Ground-state bootstrap of a double well coupled to a harmonic mode

On the whole of ℝ², with ħ = 1, H = ½(p_x² + p_y²) + V and
  V = 0.5(x² − 1)² + y² + 0.5x²y².
Bound the ground energy E₀ on both sides.

Bounds, including derived ones, are rounded outwards (lower ones down, upper ones up). Widths, growth factors and percentages come from the printed numbers, and keep two significant digits.

Expanded, V = 0.5x⁴ + 0.5x²y² − x² + y² + 0.5. The ground state is invariant under y → −y and x → −x. The partial derivatives of V are
  V_x = 2x³ + xy² − 2x
  V_y = x²y + 2y
Stationarity, ⟨[H, O]⟩ = 0, gives
  O = xp_x: ⟨p_x²⟩ = 2⟨x⁴⟩ + ⟨x²y²⟩ − 2⟨x²⟩
  O = yp_y: ⟨p_y²⟩ = ⟨x²y²⟩ + 2⟨y²⟩
So E₀ = ⟨ε⟩, with ε = 1.5x⁴ + 1.5x²y² − 2x² + 2y² + 0.5.

Every state has ⟨O†O⟩ ≥ 0, and the ground state also has ⟨O†[H, O]⟩ ≥ 0, as O cannot lower its energy. For O = ∂_x + W, with a polynomial W, these are ⟨P⟩ ≥ 0 and ⟨N⟩ ≥ 0, where
  P = xV_x + W² − W_x, N = ½V_xx − 2WV_x + 0.5|∇W|², and likewise in the other variables.

From below:
  O = ∂_x + 0.5x: P₁ = 2x⁴ + x²y² − 1.75x² − 0.5
  O = ∂_y + 1.4y: P₂ = x²y² + 3.96y² − 1.4
  ε − 0.5P₁ − 0.5P₂ = 0.5x⁴ + 0.5x²y² − 1.125x² + 0.02y² + 1.45
This equals 0.8 + 0.02y² + 0.5x²y² + vᵀGv, where the positive pivots of G's Gaussian elimination show that it is a sum of squares:
  v = (x², 1), G = [0.5, −0.5625; −0.5625, 0.65], pivots ≈ 0.50, 0.017
Hence E₀ ≥ 0.8.

From above:
  O = ∂_x + 2.7x: N₃ = −10.8x⁴ − 5.4x²y² + 13.8x² + 0.5y² + 2.645
  O = ∂_y + 1.9y: N₄ = −3.8x²y² + 0.5x² − 7.6y² + 2.805
  −ε − 0.142N₃ − 0.273N₄ = 0.0336x⁴ + 0.3042x²y² − 0.0961x² + 0.0038y² − 1.641355
This equals −1.72 + 0.0038y² + 0.3042x²y² + vᵀGv:
  v = (x², 1), G = [0.0336, −0.04805; −0.04805, 0.078645], pivots ≈ 0.034, 0.0099
Hence E₀ ≤ 1.72.

Give weight 1 to x and y and weight 2 to each momentum. Both conditions, for all O up to a total weight, and stationarity, for products of two such O, form a semidefinite program in the moments. Its least and greatest ⟨H⟩ bound E₀, and its duals are checked exactly. The width between the bounds is relative to the zero-point energy, E₀ − min V ≈ 1.37.

constraints | free moments | lower | upper | width | seconds
⟨V⟩ with position moments only | 5 | 0 | none | — | 0.05
weight 2, without ⟨O†[H, O]⟩ ≥ 0 | 5 | 0.82 | none | — | 0.05
weight 2 (8 operators) | 5 | 0.82 | 1.71 | 0.65 | 0.09
weight 3 (16 operators) | 10 | 1.357 | 1.48 | 0.090 | 0.1
weight 4 (30 operators) | 16 | 1.367708 | 1.3708 | 0.0023 | 0.2
weight 5 (50 operators) | 25 | 1.36776956 | 1.3677756 | 4.4×10⁻⁶ | 0.4
weight 6 (80 operators) | 35 | 1.36777012 | 1.36777016 | 2.9×10⁻⁸ | 1

Trial states give E₀ ≤ 1.3711 (Hartree product) and E₀ ≤ 1.36777014 (44 oscillator states a variable). The bootstrap's upper bound passes the first at weight 4.

With constraints left out at weight 4, each bound's distance from the opposite end of the best interval, [1.36777012, 1.36777014], grows by the factor in brackets:

restriction | lower | upper
momenta appear in no product | 1.353 (×240) | 1.60 (×77)
no product of two momenta | 1.36697 (×13) | 1.3751 (×2.4)
⟨O†O⟩ only without momenta | 1.21 (×2500) | 1.49 (×40)
⟨O†[H, O]⟩ ≥ 0 only to weight 3, stationarity kept | 1.357 (×170) | 1.48 (×37)
no O of weight 4 acts on x | 1.357 (×170) | 1.48 (×37)

The same constraints bound other means. The further columns are uncertified.

mean of | certified at weight 4 | a loose optimum at weight 2, without ⟨O†[H, O]⟩ ≥ 0 | Hartree product state
x² | [0.5464, 0.5507] | 1.10 | 0.55
y² | [0.31628, 0.31659] | 0.35 | 0.31
x²y² | [0.1600, 0.1613] | 0 within 10⁻⁴ | 0.17
x⁴ | [0.7252, 0.7316] | 1.22 | 0.72
p_x² | [0.5174, 0.5232] | 0.23 | 0.52

The variance of x is at least 0.546, so the dipole sum rule makes its polarizability at least 4 × 0.546² ≥ 1.192. A Gaussian with variances 0.47 and 0.32 gives E₀ ≤ 1.4132, above the best upper bound by 3.3% of the zero-point energy. The harmonic approximation min V + ½Σω, with min V ≈ 0 and ω ≈ 1.73, 2, gives 1.865, which is provably too high.